Random isotopes in a harmonic ABAB chain: the zero-point energy

Atoms of mass 1 on the infinite ABAB chain (sites of two types alternate) have one displacement x each. An A site (1/2 of all) has 2 neighbours, and a B site has 2 neighbours. A bond costs ½K(x_i − x_j)², with K = 1, and each site has a tether x². Independently, with probability 3/4, each A atom has its mass multiplied by 4.
Bound the quantum ground-state energy per atom, e, with ħ = 1.

Bounds and ranges, including those in percent, are rounded outwards (lower ends down, upper ends up). Gaps and other percentages come from the printed bounds.

Let ξ = 1 or 1/4 be the factor on an A atom's inverse mass, so that ξ_k = ⟨ξᵏ⟩ = 7/16, 19/64, 67/256, 259/1024. With D the force-constant matrix in mass-weighted coordinates, e = ½ tr √D per atom. This is 0.983342 to 0.983343 if every ξ = 1, and 0.738911 to 0.738912 if every ξ = 1/4. It is jointly concave in the ξ's and, as a trace norm, jointly convex in their square roots. By Jensen's inequality, the uniform crystal with ξ = 7/16 gives e ≤ 0.8175, and that with ξ = 25/64 = ⟨√ξ⟩² gives e ≥ 0.7996. With Φ the force constants, D has the spectrum of D′ = √Φ M⁻¹ √Φ, which is linear in the ξ's. Raising one ξ lowers D′^(−1/2), and with it the slope of e in any other, so e is also concave in the probability. Two pure domains thus give e ≥ 1/4 × 0.983342 + 3/4 × 0.738911 ≥ 0.8000.

At most μ₀ = 1 mode per atom can have ω > 0. The moments μ_k = tr Dᵏ per atom are sums over closed walks on the atoms. Staying has the weight 4/m on A and 4/m on B, and stepping along a bond −K/m. Using one A atom j times brings a factor ξ_j:
μ₁ = 2 + 2ξ₁ = 23/8
μ₂ = 8 + 2ξ₁ + 8ξ₂ = 45/4
μ₃ = 32 + 12ξ₁ + 12ξ₂ + 32ξ₃ = 787/16
μ₄ = 128 + 64ξ₁ + 68ξ₂ + 2ξ₁² + 64ξ₃ + 128ξ₄ = 28889/128

Now 2e sums ω over the modes, and μ_k sums ω²ᵏ. By Hölder's inequality, e ≤ ½√(μ₀μ₁) ≤ 0.8478 and e ≥ ½√(μ₁³/μ₂) ≥ 0.7266. Polynomials that are nonnegative for ω ≥ 0 and have no odd power beyond ω, summed over the modes, do better:
(ω − 1)²(ω − 2)²(ω² + 6ω + 11) = ω⁶ − 12ω⁴ + 75ω² − 108ω + 44 ≥ 0, so 216e ≤ 44μ₀ + 75μ₁ − 12μ₂ + μ₃, or e ≤ 0.8047.
ω(ω − 1.5)²(ω − 2)²(244ω³ + 1708ω² + 4309ω + 4116) = 244ω⁸ − 3194ω⁶ + 16155.25ω⁴ − 47655ω² + 37044ω ≥ 0, so 74088e ≥ 47655μ₁ − 16155.25μ₂ + 3194μ₃ − 244μ₄, or e ≥ 0.7733.

Such polynomials with n double roots need the moments up to μ_2n, and the best roots are Gauss nodes. The moments are exact, from an expansion in the fluctuations of ξ with the listed number of terms.
n | μ_2n/μ_(2n−1) | terms | e ≥ | e ≤ | gap/upper bound | seconds from n − 1 to n
2 | 4.59 | 46 | 0.7796 | 0.8031 | 2.9% | 0.002
3 | 4.86 | 99 | 0.79740 | 0.80027 | 0.36% | 0.002
4 | 5.07 | 185 | 0.799778 | 0.800049 | 0.034% | 0.003
5 | 5.24 | 316 | 0.799940 | 0.800033 | 0.012% | 0.003
6 | 5.36 | 514 | 0.800005 | 0.800026 | 0.0026% | 0.005
7 | 5.44 | 832 | 0.800021 | 0.800025 | 0.00050% | 0.005
In all, 0.800021 ≤ e ≤ 0.800025.

The random mixture lies 0.0001% to 0.0008% above two pure domains, so zero-point motion strictly favours demixing. At other probabilities, with n = 15:
probability | μ₁ | μ₂ | e ≥ | e ≤ | excess over domains
0.1 | 3.85 | 17.1 | 0.958902 | 0.958903 | 0.0002% to 0.0005%
0.25 | 3.625 | 15.75 | 0.922240 | 0.922241 | 0.0005% to 0.0008%
0.5 | 3.25 | 13.5 | 0.861134 | 0.861135 | 0.0007% to 0.0010%
0.9 | 2.65 | 9.9 | 0.763357 | 0.763358 | 0.0002% to 0.0006%